Stretching zero-point energy of formamidine

Consider the 6 bonds of formamidine (SMILES N=CN), leaving out all other motion: 1 is C–N (1.276 Å, a = 2.05 Å⁻¹); 2 is C–N (1.370 Å, a = 1.98 Å⁻¹); 3 is C–H (1.108 Å, a = 1.97 Å⁻¹); 4 is N–H (1.022 Å, a = 2.18 Å⁻¹); 5 is N–H (1.011 Å, a = 2.13 Å⁻¹); 6 is N–H (1.015 Å, a = 2.12 Å⁻¹). With Δrᵢ a bond's extension and aᵢ its Morse parameter, let xᵢ = aᵢΔrᵢ ∈ ℝ, pᵢ = −i∂/∂xᵢ and yᵢ = 1 − exp(−xᵢ). Wilson's kinetic matrix and B3LYP/def2-SVP force constants, rounded and without couplings under 0.4%, give symmetric matrices g and f. In cm⁻¹, H = p·gp + y·fy, with

p·gp = 11p₁² + 10.2p₂² + 70.4p₃² + 85.2p₄² + 81.3p₅² + 80.6p₆² − 6.2p₁p₂ − 6.5p₁p₃ − 3.7p₁p₄ − 4.2p₂p₃ − 4.9(p₂p₅ + p₅p₆) − 4.5p₂p₆,
y·fy = 68400y₁² + 46800y₂² + 32700y₃² + 36500y₄² + 41500y₅² + 40900y₆² + 12000y₁y₂ + 3500y₁y₃ − 1000y₁y₄ + 2300y₂y₃ − 490y₂y₄ + 1300y₂y₆ + 350y₃y₄ − 480y₅y₆.

Bound its lowest eigenvalue E. All claims are about this model, not about experiment.

Bounds, including any figure marked "at least", are rounded outwards (lower ones down, upper ones up); within lower bounds, ε and d·η/2 are rounded up, and the bonds' energies down. The percentages below come from the printed numbers.

Uncoupled, each bond would be a Morse oscillator with energy √(gᵢᵢfᵢᵢ) − gᵢᵢ/4, in all 864.660 + 688.362 + 1499.661 + 1742.163 + 1816.507 + 1795.488 = 8406.841. Since |2gᵢⱼpᵢpⱼ| ≤ ε(gᵢᵢpᵢ² + gⱼⱼpⱼ²) for ε = |gᵢⱼ|/√(gᵢᵢgⱼⱼ), and likewise for f, paying for the cross terms leaves the shares (0.529, 0.463, 0.804, 0.939, 0.883, 0.89) of the gᵢᵢ and (0.844, 0.842, 0.926, 0.977, 0.994, 0.979) of the fᵢᵢ. So E ≥ 578.13 + 430.2 + 1295.01 + 1669.06 + 1702.9 + 1676.85 = 7352.15, and with one quantum in bond 2 the next level is at least 8205.49.

Completing a square with any vector field F(x) gives p·gp ≥ div F − F·g⁻¹F. Take F = N(y − η) for a matrix N with diagonal d, so that div F = Σdᵢ(1 − yᵢ), and put η = f⁻¹d/2. What remains is a quadratic form, and

E ≥ tr N − d·η/2 whenever f − Nᵀg⁻¹N ⪰ 0.

For N = diag(658.4, 477.3, 1415.8, 1714.3, 1740.1, 1730.5) that matrix has the pivots 24100, 20900, 2530, 1180, 2660, 5.71, and E ≥ 7736.4 − 74.08. The choice N = √(gf) makes the matrix vanish. Its trace is half the sum of the harmonic frequencies 1272.6, 1744.6, 3033.7, 3530.6, 3584.9, 3721.9, which before their rounding is at least 8444.10. It has d = (848.31, 667.78, 1513.78, 1763.20, 1836.16, 1814.87) and η = (0.00530, 0.00572, 0.0225, 0.0242, 0.0223, 0.0222), whose unrounded values give d·η/2 ≤ 83.11.

From above, take the product of exp(−bᵢ(1 − mᵢ)xᵢ + bᵢyᵢ), with b = (78.86, 67.74, 21.55, 20.7, 22.59, 22.53) and means ⟨y⟩ = m = (0.00542, 0.00595, 0.0226, 0.0242, 0.0223, 0.0222). Its energy is 4162.30 (kinetic) + 4162.17 (variances) + 83.59 (m·fm). Ritz's method multiplies it by polynomials in y. Each distance below is to the best opposite bound, 8360.99 or 8361.16, relative to the anharmonic correction 83.11.

method | bound | distance | time
N diagonal | ≥ 7662.32 | 841% | 30 ms
N on bonds that meet (20 entries) | ≥ 8348.5 | 15% | 50 ms
N full (36 entries) | ≥ 8360.99 | 0.20% | 20 ms
degree 0 (1 function) | ≤ 8408.1 | 57% | 40 ms
degree 2 (28 functions) | ≤ 8362.9 | 2.3% | 40 ms
degree 4 (210 functions) | ≤ 8361.23 | 0.29% | 60 ms
degree 6 (924 functions) | ≤ 8361.16 | 0.20% | 70 ms
degree 8 (3003 functions) | ≤ 8361.16 | 0.20% | 200 ms

Temple's inequality cannot start, since 8205.49 is 156 below the trial energy. So 8360.99 ≤ E ≤ 8361.16 for formamidine, and the uncoupled value is too high by at least 45.

Forcing some entries of N to zero, and maximizing its trace again, shows what the 5 kinds of pair with the largest |NᵢⱼNⱼᵢ| are worth; the loss is the fall in the lower bound. Couplings are relative to the geometric mean of the diagonal, and the correlation of the y's is the Ritz state's.

pairs | bonds | in g | in f | correlation | loss
(1,2) | C–N, C–N | −0.293 | 0.106 | −0.202 | 150
(2,5) | C–N, N–H | −0.085 | 0 | −0.039 | 77
(1,3) | C–N, C–H | −0.117 | 0.037 | −0.073 | 87
(1,4) | C–N, N–H | −0.060 | −0.010 | −0.024 | 66
(5,6) | N–H, N–H | −0.030 | −0.006 | −0.012 | 65

For other masses, recalculate the full N, and the Ritz value at degree 8 with b and m adapted to the new g. A deuteron on bond 3 makes g₃₃ = 37.97 and 7960.59 ≤ E ≤ 7960.78. A deuteron on bond 4 makes g₄₄ = 45.48 and 7895.20 ≤ E ≤ 7895.37. A deuteron on bond 5 makes g₅₅ = 43.39 and 7873.93 ≤ E ≤ 7874.10. A deuteron on bond 6 makes g₆₆ = 43.04 and 7879.95 ≤ E ≤ 7880.12. In this model deuterium therefore prefers bond 5 (N–H), by at least 5.8 cm⁻¹.

Gaps and ratios use the printed bounds unless stated. Intermediate decimals and uncertified values are each rounded from full precision. The final lower bound is that of the full N, kept to eight decimals.